The π–π dispersion coefficient between phenylacetylene and divinylborane

Phenylacetylene, C₈H₆, is the planar ring C(CCH)–CH–CH–CH–CH–CH, numbered 1 to 6 in that order, with C7–C8 on C1. The ring atoms lie on a circle in the yz plane, with z pointing from its centre to C1 and numbers increasing from +z towards +y, and outside bonds are radial. Its bonds, and their symmetric copies, are C1–C2 = 1.41, C2–C3 = 1.40, C3–C4 = 1.40, C1–C7 = 1.43, C7–C8 = 1.21 and C–H = 1.09 Å. It is described by 8 π electrons (46 more are frozen) in 8 orbitals: π₁² π₂² π₃² π₄² of Hartree–Fock (RHF) in cc-pVDZ, and the 4 virtual π combinations closest to the STO-3G space.

Divinylborane, C₄H₇B, is the planar all-trans zigzag CH₂–CH–BH–CH–CH₂, numbered 1 to 5 in that order. Its chain bonds lie in the yz plane at ±30° to +y, with the even atoms towards +z, and all its angles are 120°. Its bonds, and their symmetric copies, are C1–C2 = 1.35, C2–B3 = 1.55, C–H = 1.09 and B–H = 1.19 Å. It is described by 4 π electrons (32 more are frozen) in 5 orbitals: π₁² π₂² of Hartree–Fock (RHF) in cc-pVDZ, and the 3 virtual π combinations closest to the STO-3G space.

Each is in the lowest totally symmetric singlet state of its Coulomb Hamiltonian, whose rounded integrals define a finite-basis problem. Let s and ω be the squared transition dipoles along an axis i and the excitation energies of phenylacetylene, s′ and ω′ those of divinylborane along j, and X_ij = Σss′/(ω + ω′). Bound the dispersion energy −C₆/R⁶ in atomic units from moments of the two spectra. Bounds are rounded outwards. Widths are taken from the printed bounds; other table entries, intermediate steps and diagnostics use unrounded values.

As exceptions, the intervals for C₆, the geometric mean and Tang's rule come from other printed intervals. So does any percentage after “at least”, which is rounded down.

In each energy, 1/(ω + ω′) has derivatives of alternating sign. So Gauss's rule from k Lanczos steps (a₁ is the mean ω, b₁ its spread) bounds X from below, and Radau's, with one more line at the gap Δ, from above. The ground states and gaps come from untimed diagonalizations, and are then verified. Each row gives a spectrum's main excitation, its moments, and both rules as strengths at energies (π orbitals give no dipole along x):
spectrum | largest part | Δ | Σs | a₁ | b₁ | Radau, k = 1 | a₂ | Gauss, k = 2
phenylacetylene, z | 55% π₄ → π₅ | 0.345 | 8.017 | 0.4082 | 0.0795 | 4.915 at 0.3450, 3.102 at 0.5083 | 0.7202 | 7.580 at 0.3891, 0.437 at 0.7393
phenylacetylene, y | 39% π₃ → π₅ | 0.233 | 4.388 | 0.4358 | 0.0793 | 0.581 at 0.2330, 3.807 at 0.4668 | 0.8296 | 4.229 at 0.4205, 0.159 at 0.8450
divinylborane, y | 80% π₂ → π₃ | 0.333 | 4.958 | 0.3656 | 0.0792 | 4.241 at 0.3330, 0.717 at 0.5583 | 0.5889 | 4.500 at 0.3403, 0.457 at 0.6141
divinylborane, z | 53% π₁ → π₅ | 0.347 | 1.205 | 0.5406 | 0.0815 | 0.181 at 0.3470, 1.023 at 0.5749 | 0.6890 | 1.008 at 0.5046, 0.197 at 0.7251

The gaps alone give X_zy ≤ 8.017×4.958/(0.345 + 0.333) ≈ 58.7, and the means give X_zy ≥ 8.017×4.958/(0.4082 + 0.3656) ≈ 51.3. The two-line Radau spectra give X_zy ≤ 4.915×4.241/0.6780 + 4.915×0.717/0.9033 + 3.102×4.241/0.8413 + 3.102×0.717/1.0666 ≈ 52.4, and the Gauss ones X_zy ≥ 7.580×4.500/0.7294 + 7.580×0.457/1.0032 + 0.437×4.500/1.0796 + 0.437×0.457/1.3534 ≈ 52.1. Averaged over orientations, C₆ = ⅔(X_zy + X_zz + X_yy + X_yz).
k | Lanczos ms | X_zy | X_zz | X_yy | X_yz | C₆ | width/middle
1 | 2 | [51.3, 52.4] | [10.17, 10.35] | [27.14, 27.74] | [5.413, 5.506] | [62.6, 64.0] | 2.2%
2 | 5 | [52.193, 52.235] | [10.2988, 10.3043] | [27.541, 27.564] | [5.4723, 5.4752] | [63.670, 63.719] | 0.077%
3 | 7 | [52.2228, 52.2263] | [10.3023, 10.3028] | [27.5544, 27.5564] | [5.47399, 5.47420] | [63.7023, 63.7065] | 0.0066%

From k = 2, taking only phenylacetylene to k = 3 closes 65% of the unrounded width, and taking only divinylborane there closes 27%.

At a fixed orientation, the pair of axes along the separation (listed first) counts four times and each transverse pair once. For example:
axes of phenylacetylene | parallel axes of divinylborane | C₆ | k = 3
x, y, z | x, y, z | X_yy + X_zz | [37.8567, 37.8592]
x, y, z | x, z, y | X_yz + X_zy | [57.6967, 57.7005]
x, y, z | z, x, y | X_zy | [52.2228, 52.2263]
x, y, z | y, x, z | X_zz | [10.3023, 10.3028]
z, x, y | x, y, z | X_yz | [5.47399, 5.47420]
z, x, y | x, z, y | X_yy | [27.5544, 27.5564]
z, x, y | z, x, y | X_yy + 4X_zz | [68.7636, 68.7676]

With up to 14 steps, the like pairs' coefficients are C in [124.48, 124.49] (phenylacetylene) and C′ in [32.648, 32.649] (divinylborane). Their geometric mean, [63.749, 63.754], is an upper bound by Cauchy–Schwarz, and is at least 0.066% too high. With the mean polarizabilities α in [20.264, 20.265] and α′ in [10.842, 10.843], Tang's rule 2CC′/(Cα′/α + C′α/α′) gives [63.688, 63.693], at least 0.014% too low.